A moment bootstrap for the Hubbard model on the square lattice at n = 1

Spin-½ electrons move on an infinite two-dimensional lattice. The bond vectors, in the lattice basis, are (1,0), (0,1). Each site has four bonds.

  H = −Σ_bonds t T_ij + Σ_sites (U/2) q_i²,

with T_ij = Σ_σ (c†_iσ c_jσ + h.c.) and q_i = n_i − 1. Here t = 1 and U = 16. There is n = 1 electron per site, and e is the ground-state energy per site. Which families of operators raise the lower bound on e most?

Bounds on e are rounded outwards (lower ones down, upper ones up). Gaps and percentages come from the rounded bounds.

For any operators O_a, the matrix ⟨O_a† O_b⟩ is positive semidefinite. The expectation values (moments) of a ground state averaged over the symmetries of H, particle–hole included, obey this. So the least energy of all symmetric moments that do, and that have the given density, is a lower bound, which a sum of squares certifies. Sites are named by position, so 10 is the site at (1,0). The equation of motion
  [c↑(11), H] = −[c↑(01) + c↑(10) + c↑(12) + c↑(21)] + 16(n↓(11) − ½) c↑(11)
suggests which O to try.

Positive density matrices on single bonds, kept throughout, give e ≥ −1.6569. At that optimum the amplitudes g = ⟨c†_i↑ c_j↑⟩ around a site have Σg² = 4 × 0.3536² ≈ 0.500, above Pauli's limit ⟨n↑⟩(1 − ⟨n↑⟩) = 0.500 × 0.500 ≈ 0.250. Operators are taken from windows: those of radius 0 to 2, counted in bonds, around the sites 00 01 02 10 11 hold 5, 14 and 27 sites. Taking as O every c_i and c†_i in the largest window gives −1.3246. That optimum has Σg² = 4 × 0.2134² ≈ 0.182. The site is empty, spin up, spin down or doubly occupied with probabilities 0.024, 0.476, 0.476 and 0.024, for which Cauchy–Schwarz allows 0.476(√0.024 + √0.024)² ≈ 0.046, so no state has these moments. Adding b_iσ = (2n_i,−σ − 1)c_iσ gives −0.4468. With windows of radius 0, 1 and 2 this bound is −0.6094, −0.4487 and −0.4468.

Upper bounds come from trial states. Uncorrelated sites, filled at random so as to minimize just the on-site terms, have energy 0. A Hartree–Fock state in a doubled cell (local spins up to 0.49, hardly any net spin) gives e ≤ −0.2452. Separate strips holding 7/8 of the bonds, in matrix-product states of bond dimension 120, give e ≤ −0.2527. A gap is the distance from a lower bound to −0.2527, relative to the energy 0.2527 gained over the uncorrelated sites.

Each round now tries every remaining family and keeps the best. One-site operators fill the window of radius 2, and the others that of radius 1, which has 19 bonds. Here a pair i, j is a bond; l is two bonds from i; S is the spin. Adjoints and all spin components are included. The 4-site ρ is the density matrix of the sites 00 01 10 11. A ground state also has ⟨[H, O]⟩ = 0, which is tried for number-conserving O of low degree whose equation needs no new moments. Each entry is the rise of the rounded lower bound, in percent of the distance 0.1941 from −0.4468 to the upper bound, and 0 stands for anything under 0.05.
family | new moments at first | round 1 | round 2 | round 3 | round 4
{n_i, n_i², S_i, c†_i c_j} | 139 | 0 | 0 | 0 | 0
{c_i c_i, c_i c_j} | 53 | 0 | 0 | 0 | 0
q_i c_j | 67 | 11.5 | 0.2 | 0.1 | 0.1
S_i c_j | 92 | 58.4 | kept | kept | kept
c†_i c_j c_j | 67 | 1.1 | 0.1 | 0.1 | 0.1
S_i S_j | 51 | 0 | 0 | 0 | 0
S_i b_j | 92 | 45.4 | 8.2 | kept | kept
S_i c_l | 221 | 14.3 | 7.8 | 8.0 | kept
4-site ρ | 96 | 0 | 2.1 | 2.8 | 0.1
⟨[H, O]⟩ = 0 | 0 | no equations | no equations | no equations | no equations
Once S_i c_j is in, the gain from 4-site ρ grows from 0% to 2.1%. Most of what S_i b_j offered in round 1 is also supplied by S_i c_j. Most of what q_i c_j offered in round 1 is also supplied by S_i c_j.

In the ladder each row adds to those above it. The last columns are some uncertified means at one optimum. Sums and limits use their unrounded values.
added | moments | largest matrix | seconds for this solve alone | lower bound | gap | q_i² | T_ij | S_i·S_j | Σg² | its Cauchy–Schwarz limit
bonds only | 7 | 4 | <0.1 | −1.6569 | 556% | 0.146 | 1.414 | −0.640 | 0.500 | 0.125
c_i | 15 | 27 | <0.1 | −1.3246 | 424% | 0.048 | 0.854 | −0.714 | 0.182 | 0.046
b_i | 32 | 54 | <0.1 | −0.4468 | 77% | 0.046 | 0.406 | −0.486 | 0.041 | 0.043
S_i c_j | 124 | 92 | 0.2 | −0.3334 | 32% | 0.040 | 0.327 | −0.355 | 0.027 | 0.039
S_i b_j | 287 | 130 | 0.7 | −0.3175 | 26% | 0.038 | 0.310 | −0.373 | 0.024 | 0.036
S_i c_l | 739 | 186 | 3 | −0.3020 | 20% | 0.037 | 0.297 | −0.341 | 0.022 | 0.035
q_i c_j | 941 | 224 | 5 | −0.3018 | 19% | 0.036 | 0.297 | −0.341 | 0.022 | 0.035
all the others at once | 1500 | 262 | 8 | −0.2989 | 18% | 0.036 | 0.295 | −0.333 | 0.022 | 0.035
A spin with four neighbours has Σ_j S_i·S_j ≥ −1.5. In the row 'S_i b_j', a site holds a spin with probability 0.962, which allows −1.443, yet the sum is −1.493. The later rows respect this to 0.01.

From the bound −0.3018 after round 4, leaving out b_i costs 0.1596; c_i costs 0.1483; S_i b_j costs 0.0162; S_i c_l costs 0.0155; S_i c_j costs 0.0152; q_i c_j costs 0.0002.

The gap 0.0462 of the best bound splits among the terms of H by the difference of their uncertified means:
term | coefficient per site | mean in the bound | in the best trial state | part of the gap
q_i² | 8 | 0.0364 | 0.0295 | −0.055
T_ij | −2 | 0.2950 | 0.2444 | 0.101

Result: −0.2989 ≤ e ≤ −0.2527, a gap of 18%. The best mean-field energy found, −0.2452, is too high by 0.0075 to 0.0537.